Sums of squares for the compass chain in a field

Each cell n ∈ ℤ has two spins ½, with Pauli matrices (Xₙ, Yₙ, Zₙ) and (X′ₙ, Y′ₙ, Z′ₙ), and

H = Σₙ [−XₙX′ₙ + 0.5 Z′ₙZₙ₊₁ − Zₙ − Z′ₙ].

Bound the ground-state energy per cell, e, by writing H as a constant plus squares.

Bounds are rounded outwards (lower ones down, upper ones up), but values after ≈ are rounded to the nearest. Gaps come from the printed numbers.

Term by term, e ≥ −3.5. Anticommuting terms do better: (−X₁X′₁ − Z′₁)² = 2, which leaves −Z₁ and 0.5Z′₁Z₂, so e ≥ −1 − √2 − 0.5 ≥ −2.915.

A square A†A has a nonnegative mean, and a Pauli string's lies in [−1, 1]. Write ≃ for equality once summed over translates.
A = 7 − 6Z₂ + 3Z′₁Z₂ − 6X₂X′₂ has A†A = 130 − 36Z′₁ − 84Z₂ + 42Z′₁Z₂ − 84X₂X′₂ ≃ 130 − 84Z₁ − 36Z′₁ − 84X₁X′₁ + 42Z′₁Z₂.
The summand of H is then ≃ (1/84) A†A − 65/42 − (4/7) Z′₁, so e ≥ −65/42 − 4/7 = −89/42 ≈ −2.1190.

A better choice:
B = 10 − 9Z′₁ − 2Z₂ − 5X₁X′₁ + 3Z′₁Z₂ has B†B = 219 − 192Z′₁ − 94Z₂ − 100X₁X′₁ + 96Z′₁Z₂ + 20X₁X′₁Z₂ ≃ 219 − 94Z₁ − 192Z′₁ − 100X₁X′₁ + 96Z′₁Z₂ + 20X₁X′₁Z₂.
C = 8 − 6Z₁ − 5X₁X′₁ − X₁X′₁Z₂ has C†C = 126 − 96Z₁ + 10Z₂ − 80X₁X′₁ − 16X₁X′₁Z₂ ≃ 126 − 86Z₁ − 80X₁X′₁ − 16X₁X′₁Z₂.
The summand of H is then ≃ 0.00521 B†B + 0.0059 C†C − 1.88439 − 0.00286 Z₁ + 0.00032 Z′₁ − 0.007 X₁X′₁ − 0.00016 Z′₁Z₂ − 0.0098 X₁X′₁Z₂, so e ≥ −1.90453, after subtracting the sizes of the leftover strings.

Matrix-product states of bond dimension χ give e ≤ −1.887195 (χ = 2) and −1.887201 (χ = 4 to 32). From its unrounded means, the best has ⟨B†B⟩ = 0.815 and ⟨C†C⟩ = 0.77. With their weights these contribute 0.0042 + 0.0045 = 0.0087 to its excess of about 0.0173 over −1.90453, and the leftover strings the rest. The best product state found has −1.666667, which puts the correlation energy at about 0.220534. Gaps to −1.887201 below are fractions of that.

A semidefinite program finds the best squares built from all strings, of limited length, in a window of sites (ordered 1, 1′, 2, …), with leftover terms of H bounded by their size:

most factors | most sites spanned | window | strings | e ≥ | gap | time
1 | 1 | 4 | 13 | −2.141 | 115% | 0.01 s
1 | 1 | 12 | 37 | −2.141 | 115% | 0.01 s
2 | 2 | 4 | 40 | −1.8914 | 1.9% | 0.02 s
2 | 2 | 10 | 112 | −1.88758 | 0.17% | 0.04 s
2 | 3 | 6 | 100 | −1.88746 | 0.12% | 0.03 s
3 | 3 | 4 | 112 | −1.8914 | 1.9% | 0.03 s
3 | 3 | 6 | 208 | −1.88746 | 0.12% | 0.08 s
2 | 3 | 10 | 184 | −1.887280 | 0.036% | 0.06 s
3 | 3 | 8 | 304 | −1.887215 | 0.0063% | 0.2 s
3 | 3 | 12 | 496 | −1.887202 | 0.00045% | 0.5 s

So −1.887202 ≤ e ≤ −1.887201. The lower bound comes from the row (3, 3, 12), by a separate certificate that is not printed.

uncertified mean | best row's optimum | trial state
XₙX′ₙ | 0.641 | 0.641
Z′ₙZₙ₊₁ | 0.562 | 0.562
Zₙ | 0.764 | 0.764
Z′ₙ | 0.764 | 0.764
XₙX′ₙZₙ₊₁ | 0.518 | 0.518